Local energies for the quantum dimer model on a graph of ten sites and 18 bonds

The bonds ⟨ij⟩ are 1–2, 1–3, 2–3, 2–4, 2–5, 3–5, 3–6, 4–5, 4–7, 5–6, 5–7, 5–8, 6–8, 6–9, 7–8, 8–9, 8–10, 9–10. The states are the coverings of all sites by disjoint bonds. Each way of re-pairing two dimers has amplitude −t, and adds v to the energy of the covering that allows it. Enclose the lowest eigenvalue E₀ for
  (a) t = 1; v = −1
  (b) t = 1; v = −3
  (c) t = 3; v = 1

Bounds are rounded outwards (lower ones down, upper ones up). Percentages come from the rounded numbers as printed.

(a) No off-diagonal element is positive, so by Perron–Frobenius some ground state is nonnegative and has every symmetry. The amplitudes are ψ₁ on [1–2 3–5 4–7 6–8 9–10], ψ₂ on [1–2 3–5 4–7 6–9 8–10], ψ₃ on [1–2 3–6 4–5 7–8 9–10], ψ₄ on [1–2 3–6 4–7 5–8 9–10], ψ₅ on [1–3 2–4 5–6 7–8 9–10], ψ₆ on [1–3 2–4 5–7 6–8 9–10], ψ₇ on [1–3 2–4 5–7 6–9 8–10], ψ₈ on [1–3 2–5 4–7 6–8 9–10], ψ₉ on [1–3 2–5 4–7 6–9 8–10]. On the amplitudes, H acts as
  (Hψ)₁ = −3ψ₁ − ψ₂ − ψ₄ − ψ₈
  (Hψ)₂ = −ψ₁ − 2ψ₂ − ψ₉
  (Hψ)₃ = −ψ₃ − ψ₄
  (Hψ)₄ = −ψ₁ − ψ₃ − 2ψ₄
  (Hψ)₅ = −ψ₅ − ψ₆
  (Hψ)₆ = −ψ₅ − 3ψ₆ − ψ₇ − ψ₈
  (Hψ)₇ = −ψ₆ − 2ψ₇ − ψ₉
  (Hψ)₈ = −ψ₁ − ψ₆ − 3ψ₈ − ψ₉
  (Hψ)₉ = −ψ₂ − ψ₇ − ψ₈ − 3ψ₉
The row sums are −6, −4, −2, −4, −2, −6, −4, −6, −6, so E₀ ≥ −6 (Gershgorin).

For any positive ψ, the lowest level is a weighted average of the entry-by-entry ratios Hψ/ψ, as the overlap of ψ with that nonnegative ground state shows. So the least ratio is a lower bound (Barta), while ⟨H⟩ is an upper bound. ψ = (5, 3, 1, 2, 1, 4, 3, 6, 5) gives Hψ = (−26, −16, −3, −10, −5, −22, −15, −32, −27), with ratios of about −5.2, −5.33, −3, −5, −5, −5.5, −5, −5.33, −5.4. The least gives E₀ ≥ −11/2 = −5.5, and ⟨H⟩ = (−130 − 48 − 3 − 20 − 5 − 88 − 45 − 192 − 135)/(25 + 9 + 1 + 4 + 1 + 16 + 9 + 36 + 25) = −37/7 ≤ −5.2857.

ψ = (14, 9, 2, 5, 4, 14, 9, 19, 16) gives Hψ = (−75, −48, −7, −26, −18, −74, −48, −101, −85), with ratios of about −5.36, −5.33, −3.5, −5.2, −4.5, −5.29, −5.33, −5.32, −5.31. The least gives E₀ ≥ −75/14 ≥ −5.3572, and ⟨H⟩ = (−1050 − 432 − 14 − 130 − 72 − 1036 − 432 − 1919 − 1360)/(196 + 81 + 4 + 25 + 16 + 196 + 81 + 361 + 256) = −6445/1216 ≤ −5.3001.

Hence −5.3572 ≤ E₀ ≤ −5.3001, a gap of 2.5% of the trial energy's depth below the best unsymmetrized configuration (at −3). Numerically (uncertified) E₀ ≈ −5.3057, so the lower bound has 90% of the slack.

(b) Now
  (Hψ)₁ = −9ψ₁ − ψ₂ − ψ₄ − ψ₈
  (Hψ)₂ = −ψ₁ − 6ψ₂ − ψ₉
  (Hψ)₃ = −3ψ₃ − ψ₄
  (Hψ)₄ = −ψ₁ − ψ₃ − 6ψ₄
  (Hψ)₅ = −3ψ₅ − ψ₆
  (Hψ)₆ = −ψ₅ − 9ψ₆ − ψ₇ − ψ₈
  (Hψ)₇ = −ψ₆ − 6ψ₇ − ψ₉
  (Hψ)₈ = −ψ₁ − ψ₆ − 9ψ₈ − ψ₉
  (Hψ)₉ = −ψ₂ − ψ₇ − ψ₈ − 9ψ₉
The row sums are −12, −8, −4, −8, −4, −12, −8, −12, −12, so E₀ ≥ −12.

ψ = (4, 2, 1, 1, 1, 4, 2, 6, 5) gives Hψ = (−45, −21, −4, −11, −7, −45, −21, −67, −55), with ratios of about −11.25, −10.5, −4, −11, −7, −11.25, −10.5, −11.17, −11. The least gives E₀ ≥ −45/4 = −11.25, and ⟨H⟩ = (−180 − 42 − 4 − 11 − 7 − 180 − 42 − 402 − 275)/(16 + 4 + 1 + 1 + 1 + 16 + 4 + 36 + 25) = −1143/104 ≤ −10.9903.

ψ = (14, 6, 1, 3, 2, 14, 6, 20, 15) gives Hψ = (−155, −65, −6, −33, −20, −154, −65, −223, −167), with ratios of about −11.07, −10.83, −6, −11, −10, −11, −10.83, −11.15, −11.13. The least gives E₀ ≥ −11.15, and ⟨H⟩ = (−2170 − 390 − 6 − 99 − 40 − 2156 − 390 − 4460 − 2505)/(196 + 36 + 1 + 9 + 4 + 196 + 36 + 400 + 225) ≤ −11.0752.

Hence −11.15 ≤ E₀ ≤ −11.0752, a gap of 3.6% of the trial energy's depth below the best unsymmetrized configuration (at −9). Numerically E₀ ≈ −11.0813, so the lower bound has 92% of the slack.

(c) Now
  (Hψ)₁ = 3ψ₁ − 3ψ₂ − 3ψ₄ − 3ψ₈
  (Hψ)₂ = −3ψ₁ + 2ψ₂ − 3ψ₉
  (Hψ)₃ = ψ₃ − 3ψ₄
  (Hψ)₄ = −3ψ₁ − 3ψ₃ + 2ψ₄
  (Hψ)₅ = ψ₅ − 3ψ₆
  (Hψ)₆ = −3ψ₅ + 3ψ₆ − 3ψ₇ − 3ψ₈
  (Hψ)₇ = −3ψ₆ + 2ψ₇ − 3ψ₉
  (Hψ)₈ = −3ψ₁ − 3ψ₆ + 3ψ₈ − 3ψ₉
  (Hψ)₉ = −3ψ₂ − 3ψ₇ − 3ψ₈ + 3ψ₉
The row sums are −6, −4, −2, −4, −2, −6, −4, −6, −6, so E₀ ≥ −6.

ψ = (5, 5, 2, 3, 2, 4, 4, 5, 5) gives Hψ = (−24, −20, −7, −15, −10, −21, −19, −27, −27), with ratios −4.8, −4, −3.5, −5, −5, −5.25, −4.75, −5.4, −5.4. The least gives E₀ ≥ −27/5 = −5.4, and ⟨H⟩ = (−120 − 100 − 14 − 45 − 20 − 84 − 76 − 135 − 135)/(25 + 25 + 4 + 9 + 4 + 16 + 16 + 25 + 25) = −729/149 ≤ −4.8926.

ψ = (16, 15, 5, 9, 8, 16, 15, 19, 19) gives Hψ = (−81, −75, −22, −45, −40, −78, −75, −96, −90), with ratios of about −5.06, −5, −4.4, −5, −5, −4.875, −5, −5.05, −4.74. The least gives E₀ ≥ −81/16 = −5.0625, and ⟨H⟩ = (−1296 − 1125 − 110 − 405 − 320 − 1248 − 1125 − 1824 − 1710)/(256 + 225 + 25 + 81 + 64 + 256 + 225 + 361 + 361) = −9163/1854 ≤ −4.9422.

Hence −5.0625 ≤ E₀ ≤ −4.9422, a gap of 2.0% of the trial energy's depth below the best unsymmetrized configuration (at 1). Numerically E₀ ≈ −4.9445, so the lower bound has 98% of the slack.